The transverse-field Ising model on a 10-site fragment of the simple cubic lattice, at Γ = 0.5

With Pauli matrices on 10 sites, H = C − Γ Σ Xᵢ and C = Σ J ZᵢZⱼ over 13 bonds:
J = −1 on 1–2, 1–3, 2–5, 3–5, 4–5, 4–6, 4–8, 5–7, 5–9, 6–7, 7–10, 8–9, 9–10
Bound the lowest energy E₀.

Bounds are rounded outwards (lower ones down, upper ones up), and the values g(b) are rounded down before they are summed. Errors come from the printed bounds.

C is least, −13, in 2 configurations, such as all up. So −13 − 10×0.5 = −18 ≤ E₀ ≤ −13. Give each site half of its bonds' energy, of size at most ½Σ|J|. Xᵢ anticommutes with that, so E₀ ≥ −6×√(0.5² + 1²) − 3×√(0.5² + 1.5²) − √(0.5² + 2.5²) ≥ −14.002.

No off-diagonal element is positive, so E₀ ≥ min Hψ/ψ over configurations, for any ψ > 0 (Barta). Take ψ = r^(C/2) with r = 0.564. If flipping site i raises C by 2bᵢ, then Hψ/ψ = Σ g(bᵢ) with g(b) = −b/2 − 0.5×0.564ᵇ, which is at least −2.529 at b = 5, −1.59 at 3, −1.16 at 2, −0.782 at 1, −0.5 at 0, −0.387 at −1, −0.572 at −2, −1.287 at −3, −6.262 at −5. The worst configuration at each value of C:
C | configurations | down spins of the worst | Hψ/ψ
−13 | 2 | {} | g(5) + 3g(3) + 6g(2) ≥ −14.259
−9 | 18 | {1} | g(5) + 3g(3) + 3g(2) + 2g(0) + g(−2) ≥ −12.351
−7 | 26 | {4} | 3g(3) + 4g(2) + 2g(0) + g(−3) ≥ −11.697
−5 | 68 | {2,3} | 3g(3) + 3g(2) + g(1) + 3g(−2) ≥ −10.748
−3 | 186 | {5} | 4g(2) + 3g(1) + 2g(0) + g(−5) ≥ −14.248
−1 | 212 | {4,7} | g(3) + 3g(2) + g(1) + 2g(0) + g(−2) + 2g(−3) ≥ −9.998
1 | 212 | {1,5} | 3g(2) + 3g(1) + 3g(−2) + g(−5) ≥ −13.804
3 | 186 | {1,2,3,4,7} | g(3) + g(2) + 4g(0) + g(−2) + 3g(−3) ≥ −9.183
5 | 68 | {5,6,8} | 2g(2) + 2g(0) + 2g(−1) + 2g(−2) + g(−3) + g(−5) ≥ −12.787
7 | 26 | {2,3,4,7} | g(3) + 2g(0) + 4g(−2) + 3g(−3) ≥ −8.739
9 | 18 | {1,2,3,4,7,9} | g(2) + 2g(0) + 3g(−2) + 3g(−3) + g(−5) ≥ −13.999
13 | 2 | {2,3,4,7,9} | 6g(−2) + 3g(−3) + g(−5) ≥ −13.555
So Barta's bound is E₀ ≥ −14.259.

The eigenvector certifies −13.52716 ≤ E₀ ≤ −13.52715. It has mean X ≈ 0.21, and weight ≈ 0.89 on the 2 minima of C. Optimized Barta and Rayleigh bounds, with sizes counted after symmetry, and errors from that upper end relative to the 0.52715 that it gains below −13:
  log ψ ∝ C (1 parameter): −14.252 (138%) and −13.344 (35%)
  a weight per bond (4 parameters): −13.949 (80%) and −13.388 (26%)
  + ZᵢZⱼ at distance 2 (10 parameters, 0.1 s): −13.582 (10%) and −13.501 (5.0%)
  + all ZᵢZⱼ (14 parameters): −13.553 (4.9%) and −13.510 (3.3%)
  + any function of each bᵢ (18 parameters, 0.1 s): −13.539 (2.2%) and −13.5225 (0.88%)
Minimizing ⟨H⟩ subject only to ⟨O†O⟩ ≥ 0 needs no enumeration. It gives −13.617 (17%; 47 moments) with O spanned by 1 and single Paulis, −13.617 (17%; 75 moments) with bond ZZ too and −13.5291 (0.37%; 306 moments, 0.3 s) with all bond strings.

The two simple lower bounds at other fields, each retuned:
Γ | anticommutation ≥ | r | Barta ≥ | E₀ ≤
0.25 | −13.26 | 0.485 | −13.45 | −13.13
1 | −16.59 | 0.677 | −16.83 | −15.13
3 | −32.95 | 0.8523 | −33.00 | −31.16
10 | −100.95 | 0.9514 | −100.96 | −100.32